Ground state of 21 particles with the Riesz repulsion 1/r² on a prolate spheroid

21 identical classical particles lie on the spheroid ρ² + (z/2)² = 1 (ρ is the distance from the z axis). Each of the 210 pairs adds v = 1/r², with r the straight-line distance. Enclose the lowest energy E₀ over all configurations.

Bounds are rounded outwards (lower ones down, upper ones up) after allowing for numerical error, which can move even a round value. Gaps come from the printed bounds, and shares of the gap are rounded so that they add up.

The tangent in r² at r = 2.9 gives v ≥ 0.23781 − 0.014139r² (rounded outwards). All points lie in a ball of squared radius 4, so Σ_pairs r² ≤ 1764, and E₀ ≥ 24.9. A regular 21-gon at ρ = 1 has the distances 0.298, 0.59, 0.868, 1.127, 1.36, 1.564, 1.732, 1.862, 1.95, 1.994. Unrounded, they give v = 11.2544, 2.87751, 1.32799, 0.787825, 0.540383, 0.408991, 0.333333, 0.288508, 0.263024, 0.251404, so E₀ ≤ 386.

The best of 600 numerical descents (point group Cs), with its particles grouped by place on the meridian, and with distances and energies from the unrounded positions:
particles | ρ | z | azimuths φ (°) | nearest r | Σv within
1 | 0.079 | 1.994 | 149 | 0.914 | 0
4 | 0.68 to 0.74 | 1.35 to 1.46 | 13 97 201 285 | 0.91 to 0.94 | 5.03
4 | 0.93 to 0.97 | 0.52 to 0.71 | 40 149 258 329 | 0.99 to 1.08 | 3.00
2 | 0.997 | 0.143 | 100 198 | 0.99 | 0.44
5 | 0.95 to 0.98 | −0.65 to −0.37 | 0 63 149 235 298 | 1 to 1.07 | 5.52
4 | 0.7 to 0.72 | −1.42 to −1.4 | 11 105 193 287 | 0.91 to 0.93 | 5.00
1 | 0.012 | −2 | 329 | 0.915 | 0
Pairs between rows add 69.26. The total, verified and rounded up, gives E₀ ≤ 88.25.

Let K(x, x′) = Σ_m K_m(s, s′) cos m(φ − φ′), s being the place on the meridian. If each K_m is a positive semidefinite form in a few functions of s, then Σ_ij K, with i = j included, is a sum of squares. Subtracting it and sharing the one-body terms among the pairs gives E₀ ≥ 210 min [v − 2K(x, x′) + W(x) + W(x′)] with W = −K(x, x)/20. With functions adapted to the trial configuration above, a semidefinite program picks K at sampled positions, and the minimum is then bounded rigorously on small cells that cover all positions. Its dual, the relaxed optimum, is a pair distribution that no configuration need have. The table gives its (uncertified) particle count and mean z in zones cut midway between the rows above. Gaps are relative to 21a|v′(a)| = 43.0, with a = 0.988 the median nearest distance.
functions for m = 0, 1, … | relaxed optimum | lower bound | gap | seconds
5 3 1 | 2.13 at 1.9, 1.69 at 1.47, 6.28 at 0.67, 0.58 at 0.06, 6.45 at −0.65, 2.23 at −1.56, 1.64 at −1.92 | 73.5 | 34% | 5.3
7 5 3 1 | 1.53 at 1.93, 2.66 at 1.43, 5.72 at 0.63, 0.6 at 0.26, 6.22 at −0.59, 2.84 at −1.44, 1.43 at −1.92 | 82.55 | 13% | 5.6
10 7 6 4 2 1 | 1.16 at 1.98, 3.76 at 1.37, 3.58 at 0.68, 2.41 at 0.13, 4.92 at −0.51, 4 at −1.35, 1.17 at −1.98 | 87.37 | 2.0% | 6.4
13 11 9 8 6 5 2 1 | 0.97 at 1.99, 4.12 at 1.4, 4.53 at 0.54, 1.11 at 0.15, 5.18 at −0.5, 4.14 at −1.4, 0.95 at −2 | 87.85 | 0.93% | 9.2
13 12 12 11 10 8 7 5 3 1 | 0.98 at 1.99, 4.08 at 1.4, 4.46 at 0.55, 1.18 at 0.15, 5.22 at −0.5, 4.1 at −1.4, 0.98 at −1.99 | 87.89 | 0.84% | 12

Of the best kernel's gap of 0.36 (with shares from unrounded values), 31% is the trial's Σ_ij K, led by m = 2 (10%), m = 3 (10%) and m = 1 (7%). Passing from sampled positions to whole cells loses 28%, and the rest is pairs above the minimum.

The number n of particles with |z| < 2 cos(7π/16) ≈ 0.39 is 4 in the trial and 2.95 in the best kernel's relaxed optimum. Adding up the table's zones by their means would give 1.18, but the cut runs through a zone. Once n is fixed, pairs with two, one or no particles there can have separate minima. For n = 4 a new kernel gives 6 × 0.418581 + 68 × 0.4184 + 136 × 0.418364 ≥ 87.86. One more kernel is made for n = 0 to 3 together and one for n = 5 to 21 together (20 s in all), and each n takes the best bound from any kernel, the earlier ones included:
n | E, at least
0 to 17 | 87.89
18 to 20 | 87.90
21 | 87.91
No value of n is ruled out. In all, 87.89 ≤ E₀ ≤ 88.25, a gap of 0.84% against the tangent's 147%.